Bounds on the spread of a π₃ hole in 1,4-naphthoquinone

1,4-Naphthoquinone, C₁₀H₆O₂, has the SMILES O=C1C=CC(=O)c2ccccc12, whose order numbers its heavy atoms. It is held planar, with these (y, z) in Å and their images under y → −y: O1 (2.69, 1.27), C2 (1.46, 1.24), C3 (0.67, 2.49), C7 (−0.70, −0.05), C8 (−1.40, −1.26), C9 (−0.70, −2.47). Hydrogens lie on the outer bisectors, with C–H = 1.09 Å. Ĥ is the Coulomb Hamiltonian of 8 of its 12 valence π electrons (74 electrons in all are frozen) in 8 orbitals: π₃² π₄² π₅² π₆² of Hartree–Fock (RHF) in 6-31G, and the lowest 4 of the 6 virtual π combinations closest to the STO-3G space. Its rounded integrals define a finite-basis problem, not the continuum one. Energies are in eV, with totals counted from E(RHF) = −531.686 Eh. The Fock levels are π₃ −13.92 (16% each on C10 and C9), π₄ −11.02 (36% each on C3 and C4), π₅ −9.99 (24% each on C10 and C9), π₆ −9.79 (31% each on C11 and C8), π₇ 1.76 (15% each on O1 and O6), π₈ 4.76 (25% each on C11 and C8), π₉ 5.55 and π₁₀ 7.54 (22% each on C2 and C5). Percentages are uncertified weights of orbitals on atoms and, below, of vectors in excitations i → a of the RHF determinant (only the largest are listed).

ψ is the lowest of 900 ¹A₁ states (in C₂v). An electron is suddenly removed from π₃. Bound the probability F(t) that the ion is left less than t above ψ, from k Lanczos steps on the normalized hole state. Their diagonal and off-diagonal elements a_k and b_k are fixed by its first 2k energy moments (ψ comes from an untimed, verified diagonalization). Bounds are rounded outwards. Widths are taken from the printed bounds; other table entries, intermediate steps and diagnostics use unrounded values.

The π₃ spin orbital has occupation 0.9959, and its hole spreads over 1182 ²B₁ states with mean a₁ = 13.945, against Koopmans' 13.92. The variance, b₁² = 2.709², is 26% π₅ π₆ → π₉, 14% π₅² → π₈ and 14% π₆² → π₈. By Cantelli, F(10) ≤ 2.709²/(2.709² + 3.945²) ≈ 0.321 and F(22) ≥ 8.055²/(2.709² + 8.055²) ≈ 0.898.

With a₂ = 20.779 and b₂ = 5.685, the orthonormal polynomials at t = 16 are p₁ = 2.055/2.709 = 0.7586 and p₂ = (−4.779×0.7586 − 2.709)/5.685 = −1.1142. So a line at 16 can hold at most 1/(1 + 0.7586² + 1.1142²) < 0.356. It does so when the Lanczos matrix is extended to 3×3 with the diagonal element 16 − 5.685×0.7586/(−1.1142) ≈ 19.9, which gives the rounded weights 0.6188 at 12.2, 0.3550 at 16 and 0.0262 at 26.4. By the Chebyshev–Markov–Stieltjes inequalities, its weight below t, without and with that line, encloses the true one: F(16) is in [0.618, 0.974]. No gap is needed.

The chain goes on with (a, b) = (31.9, 7.2), (34.2, 12.0), …, and 32 steps take 23 ms. The table bounds F(t), and its last row the most that any cell of a fine partition of the energy axis can hold:
t | k = 1 | k = 2 | k = 4 | k = 8 | k = 16 | k = 32
10 | [0, 0.321] | [0, 0.120] | [0, 0.007] | [0, 0.001] | [0, 0.001] | [0, 0.001]
12 | [0, 0.660] | [0, 0.523] | [0, 0.155] | [0, 0.050] | [0, 0.013] | [0.001, 0.002]
13 | [0, 0.892] | [0, 0.892] | [0.138, 0.841] | [0.387, 0.823] | [0.640, 0.813] | [0.802, 0.803]
14 | [0, 1] | [0.153, 0.953] | [0.677, 0.850] | [0.753, 0.830] | [0.792, 0.819] | [0.802, 0.803]
15 | [0.131, 1] | [0.441, 0.965] | [0.759, 0.861] | [0.786, 0.839] | [0.804, 0.823] | [0.818, 0.820]
16 | [0.365, 1] | [0.618, 0.974] | [0.785, 0.879] | [0.798, 0.855] | [0.810, 0.830] | [0.819, 0.820]
18 | [0.691, 1] | [0.776, 0.990] | [0.806, 0.958] | [0.811, 0.941] | [0.816, 0.914] | [0.820, 0.857]
22 | [0.898, 1] | [0.898, 1] | [0.953, 0.998] | [0.965, 0.997] | [0.972, 0.995] | [0.979, 0.993]
any one line | ≤ 1 | ≤ 0.93 | ≤ 0.84 | ≤ 0.82 | ≤ 0.81 | ≤ 0.81

Diagonalization (uncertified) finds the main lines 0.80 at 12.73 (76% π₃ hole), 0.070 at 18.21 (19% π₄ π₅ → π₈), 0.026 at 18.52 (36% π₄ π₆ → π₉) and 0.038 at 18.90 (43% π₄ π₅ → π₈). The widest interval left, at t = 18, is 0.21 eV from the line at 18.21. By k = 32, at least 19% of the π₃ hole is provably outside its strongest line.

For each hole, the same bounds on F at a window's two ends bound the weight in it:
hole | occupation | a₁ | b₁ | k | heaviest Ritz line | window | weight in it
π₃ | 0.996 | 13.94 | 2.71 | 32 | 0.801 at 12.73 | 11 to 15 | [0.818, 0.819]
π₄ | 0.978 | 11.39 | 1.99 | 32 | 0.951 at 11.02 | 9 to 13 | [0.956, 0.957]
π₅ | 0.978 | 10.38 | 2.69 | 32 | 0.960 at 9.86 | 8 to 12 | [0.960, 0.961]
π₆ | 0.975 | 10.24 | 2.78 | 32 | 0.958 at 9.69 | 8 to 12 | [0.957, 0.958]